Two electrons on a sphere, between two solvable couplings

Two electrons on the surface of a sphere in ℝ³ have H = −½(∇₁² + ∇₂²) + V, with V = 4/r along the chord r, for unit radius. For a radius of 4 bohr the energy is E/16 hartree. E is the lowest level of symmetry ³P°, whose states are functions of r times z₁ − z₂.

Bounds are rounded outwards (lower ones down, upper ones up), and λ's fraction of the way between the solvable couplings is rounded down. Relative errors come from the printed numbers.

Write the state as f(r) times the free state with orbital momenta 0 and 1. On f, H = 1 + K + V, and means ⟨…⟩ have the weight r³ on [0, 2]. Here Krᵏ = ¼k(k + 4) rᵏ − k(k + 2) rᵏ⁻². With V = λ/r and ε = E − 1, f = Σcₖrᵏ needs k(k + 2)cₖ = λcₖ₋₁ + [¼(k − 2)(k + 2) − ε]cₖ₋₂, with c₀ = 1.

To end at degree 1 the series needs ε = 5/4, and then c₁ = (1/3)λ and c₂ = −5/32 + (1/24)λ². The largest zero of c₂, λ² = 15/4, λ ≈ 1.93649, gives the nodeless ground state f ≈ 1 + 0.6455r.

To end at degree 2 the series needs ε = 3, and then c₁ = (1/3)λ, c₂ = −3/8 + (1/24)λ² and c₃ = −(23/360)λ + (1/360)λ³. The largest zero of c₃, λ² = 23, λ ≈ 4.79583, gives likewise f ≈ 1 + 1.599r + 0.5833r².

ε(λ) is concave, being a minimum of linear functions, and λ = 4 lies at least 0.72167 of the way from 1.93649 to 4.79583, so ε ≥ 5/4 + 0.72167 × 7/4 ≥ 2.5129. The two exact states, used as trial states, give the tangents 5/4 + 2.06351 × 0.62833 ≤ 2.5466 and 3 − 0.79583 × 0.59907 ≤ 2.5233, whose slopes are their means of 1/r.

At λ = 4 itself, take ε = 2.363, the best from a scan, and stop at degree 2, working with exact coefficients and rounding only for display:
f ≈ 1 + (4/3)r + 0.37129r²
(K + V − 2.363)f ≈ 0.001167r + 0.2365r².
Both are positive, so Barta gives ε ≥ 2.363.

⟨Krᵏ⟩ = 0 and ⟨r⟩ = 8/5 give ⟨r²⟩ = 8/3, ⟨r³⟩ = 32/7 and ⟨r⁴⟩ = 8. So Barta's unrounded f has ⟨f²⟩ ≈ 17.617, mean 2.363 + 0.1579647 and variance 0.0005929. The series ends at degree 3 with one change of sign at λ ≈ 2.674, where the second level is therefore at least 21/4, and it rises with λ, so Temple subtracts 0.0005929/(21/4 − 2.5209647).

Against the estimate ε ≈ 2.52080978 from 14 powers:
method | ε | relative error
chord | ≥ 2.5129 | 0.31%
series of degree 2 | ≥ 2.363 | 6.3%
Temple | ≥ 2.520747 | 0.0025%
better tangent | ≤ 2.5233 | 0.099%
mean of Barta's f | ≤ 2.52097 | 0.0064%
Hence 3.520747 ≤ E ≤ 3.52097.